Spectral gap of a quantum graph with twelve vertices and 14 wires

The wires are AE, CF, CG, DG, FJ, HL of length 1; AB, AC, BD, BE, DI, EH, FH, GK of length 2. The Hamiltonian is −d²/dx², with ψ continuous and outgoing slopes that add up to zero at each vertex, so λ₁ = 0. Bound the gap λ₂. Then enclose the next levels.

Bounds are rounded outwards (lower ones down, upper ones up). Percentages and ratios come from the printed bounds.

Cutting DI, FJ, GK or HL disconnects the graph, so rearrangement compares it only with an interval of the same length 22 (Nicaise): λ₂ ≥ π²/484 ≥ 0.0203.

From above, take ψ linear on each wire, with A = −2, B = 1, C = 0, D = 8, E = −4, F = −5, G = 6, H = −9, I = 12, J = −5, K = 9, L = −10.

wire | ℓ | ∫ψ′² | ∫ψ | ∫ψ²
AB | 2 | 9/2 | −1 | 2
AC | 2 | 2 | −2 | 8/3
AE | 1 | 4 | −3 | 28/3
BD | 2 | 49/2 | 9 | 146/3
BE | 2 | 25/2 | −3 | 26/3
CF | 1 | 25 | −5/2 | 25/3
CG | 1 | 36 | 3 | 12
DG | 1 | 4 | 7 | 148/3
DI | 2 | 8 | 20 | 608/3
EH | 2 | 25/2 | −13 | 266/3
FH | 2 | 8 | −14 | 302/3
FJ | 1 | 0 | −5 | 25
GK | 2 | 9/2 | 15 | 114
HL | 1 | 1 | −19/2 | 271/3
all | 22 | 293/2 | 1 | 2287/3

With its mean removed, λ₂ ≤ (293/2)/(2287/3 − 1²/22) = 9669/50311 ≤ 0.1922.

On all such functions, ∫ψ′² − 0.18∫ψ² has the diagonal (1.7, 1.14, 2.26, 1.7, 1.7, 2.26, 2.26, 1.7, 0.38, 0.94, 0.38, 0.94) and the off-diagonals −1.03 for ℓ = 1 and −0.56 for ℓ = 2. Of its pivots 1.70, 0.956, 2.04, 1.37, −0.124, 2.37, 4.37, 2.16, 0.272, 0.370, 0.239, 0.078, one is negative, so these functions' gap exceeds 0.18. The rest of a general ψ vanishes at the vertices, adds its energy without a cross term, and costs at least π²/4. By Cauchy–Schwarz, 1/λ₂ ≤ 1/0.18 + 4/π², so λ₂ ≥ 0.1677. Dividing the wires into equal elements, the same two arguments give:

length | nodes | lower | upper | width/upper | time
1 | 20 | 0.1816 | 0.1851 | 1.9% | 1 ms
1/2 | 42 | 0.18207 | 0.18293 | 0.47% | 2 ms
1/4 | 86 | 0.18219 | 0.18241 | 0.12% | 6 ms
1/8 | 174 | 0.182221 | 0.182274 | 0.029% | 20 ms

On a wire of length ℓ, a solution of energy k² is fixed by its end values, which allows an exact count. The number of levels below k² is Σ⌊kℓ/π⌋ plus the number of negative Gaussian pivots of the vertex matrix with diagonal Σ cot kℓ and off-diagonals −1/sin kℓ.

Here every kℓ is below π, so only the pivots count.

k | pivots, A to L | count
0.42688 | 3.94, 2.17, 4.73, 3.11, −0.592, 4.86, 7.13, 4.73, 0.563, 0.813, 0.495, 7.7×10⁻⁵ | 1
0.42689 | 3.94, 2.17, 4.73, 3.11, −0.592, 4.86, 7.13, 4.73, 0.563, 0.813, 0.495, −9.4×10⁻⁵ | 2

The count alone gives 0.1822265 ≤ λ₂ ≤ 0.1822351, and its lower bound is 9.0 times the first one.

The same count encloses the next levels, here beside Friedlander's lower bound (nπ/44)² and the levels ((n − 1)π/22)² of an interval, which are no bound in general.

n | Friedlander | interval | lower | upper
3 | 0.0458 | 0.0816 | 0.2798 | 0.2799
4 | 0.0815 | 0.184 | 0.4132 | 0.4133
5 | 0.127 | 0.326 | 0.5640 | 0.5641
6 | 0.183 | 0.510 | 0.9227 | 0.9228
7 | 0.249 | 0.734 | 1.220 | 1.222
8 | 0.326 | 0.999 | 1.446 | 1.447
9 | 0.412 | 1.31 | 2.040 | 2.041
10 | 0.509 | 1.65 | 2.467 | 2.468
11 | 0.616 | 2.04 | 2.467 | 2.468
12 | 0.734 | 2.47 | 2.729 | 2.730